Four strictly correlated electrons in a row of three model atoms

On a continuous line, the density ρ is a sum of normalized peaks, with weights 1 for exp(−|x|), 1.1 for exp(−2|x − 3|) and 1.9 for exp(−|x − 6|). Pairs at distance d repel with w = 1/d. V is the least mean repulsion of any plan, a joint distribution of the four positions with density ρ.

Bounds on the repulsion are rounded outwards (lower ones down, upper ones up), but the terms of a sum to the nearest. Gaps come from the printed numbers.

Let N(x) be the mean number to the left of x. For falling, convex w, Seidl's plan is optimal (Colombo, De Pascale and Di Marino): draw t uniformly from (0, 1), and put the electrons where N(x) = t, t + 1, t + 2 and t + 3. It keeps the count in every interval as steady as whole numbers allow. Here the electrons' territories meet at x = 1.89, 3.58 and 5.95.

To bound its energy, cut t into K equal slices. Since w is convex, a pair's mean repulsion in a slice is at least w at its mean distance (Jensen), and at most the chord of w there, drawn across all distances that the positions' ranges allow (w at the least, if they are unbounded). For K = 5, with the chords from unrounded positions:
t | ranges of the positions | mean positions | repulsion ≥ | ≤
0 to 0.2 | −∞ to −0.92, 1.89 to 2.52, 3.58 to 4.20, 5.95 to 6.17 | −1.922, 2.251, 3.866, 6.059 | 0.2396 + 0.1728 + 0.1253 + 0.6192 + 0.2626 + 0.4560 ≥ 1.875 | 2.179
0.2 to 0.4 | −0.92 to −0.23, 2.52 to 2.83, 4.20 to 4.90, 6.17 to 6.46 | −0.536, 2.688, 4.567, 6.311 | 0.3102 + 0.1960 + 0.1460 + 0.5322 + 0.2760 + 0.5734 ≥ 2.033 | 2.137
0.4 to 0.6 | −0.23 to 0.21, 2.83 to 3.02, 4.90 to 5.37, 6.46 to 6.87 | −0.01, 2.93, 5.15, 6.65 | 0.3401 + 0.1938 + 0.1502 + 0.4505 + 0.2688 + 0.6667 ≥ 2.070 | 2.149
0.6 to 0.8 | 0.21 to 0.85, 3.02 to 3.24, 5.37 to 5.70, 6.87 to 7.56 | 0.50, 3.12, 5.54, 7.17 | 0.3817 + 0.1984 + 0.1499 + 0.4132 + 0.2469 + 0.6135 ≥ 2.003 | 2.089
0.8 to 1 | 0.85 to 1.89, 3.24 to 3.58, 5.70 to 5.95, 7.56 to ∞ | 1.36, 3.40, 5.83, 8.56 | 0.4902 + 0.2237 + 0.1389 + 0.4115 + 0.1938 + 0.3663 ≥ 1.824 | 2.250

Averaging over the slices, with the last upper bound standing for V in gap/V:
K | V ≥ | V ≤ | gap/V | time
1 | 1.89 | no bound | – | 0.04 s
2 | 1.92 | 3.16 | 63% | 0.02 s
5 | 1.9610 | 2.1608 | 10% | 0.04 s
20 | 1.9733 | 1.9915 | 0.92% | 0.1 s
100 | 1.97478 | 1.97635 | 0.079% | 0.5 s
500 | 1.974926 | 1.975101 | 0.0089% | 2 s

The dual certificate is the Kantorovich potential u, whose slope at x is the leftward force from the other electrons when one is at x. With u(−∞) = 0, uncertified and from unrounded positions:
x | ρ | N(x) | the others | u′ | u
−3 | 0.025 | 0.025 | 2.0, 3.6, 6.0 | 0.08 | 0.47
−2 | 0.068 | 0.068 | 2.2, 3.8, 6.0 | 0.10 | 0.55
−1 | 0.19 | 0.185 | 2.5, 4.1, 6.2 | 0.14 | 0.68
0 | 0.51 | 0.504 | 2.9, 5.2, 6.7 | 0.18 | 0.83
1 | 0.21 | 0.833 | 3.3, 5.7, 7.7 | 0.26 | 1.04
2 | 0.23 | 1.024 | −3.0, 3.6, 6.0 | 0.40 | 1.38
3 | 1.2 | 1.572 | 0.1, 5.3, 6.8 | 0.13 | 1.70
4 | 0.29 | 2.145 | −1.2, 2.4, 6.1 | −0.20 | 1.61
5 | 0.37 | 2.436 | −0.1, 2.9, 6.5 | 0.17 | 1.60
6 | 0.95 | 3.047 | −2.4, 2.1, 3.7 | −0.27 | 1.71
7 | 0.35 | 3.650 | 0.3, 3.1, 5.5 | −0.51 | 1.24
8 | 0.13 | 3.871 | 1.2, 3.3, 5.8 | −0.27 | 0.86
9 | 0.047 | 3.953 | 1.6, 3.5, 5.9 | −0.16 | 0.65
10 | 0.017 | 3.983 | 1.8, 3.5, 5.9 | −0.10 | 0.53

Moving the peaks, with their shapes fixed (K = 200):
centres | V ≥ | V ≤
0, 1.5, 3 | 3.30282 | 3.30363
0, 2.25, 4.5 | 2.47032 | 2.47101
0, 4.5, 9 | 1.45907 | 1.45957
0, 6, 12 | 1.20673 | 1.20718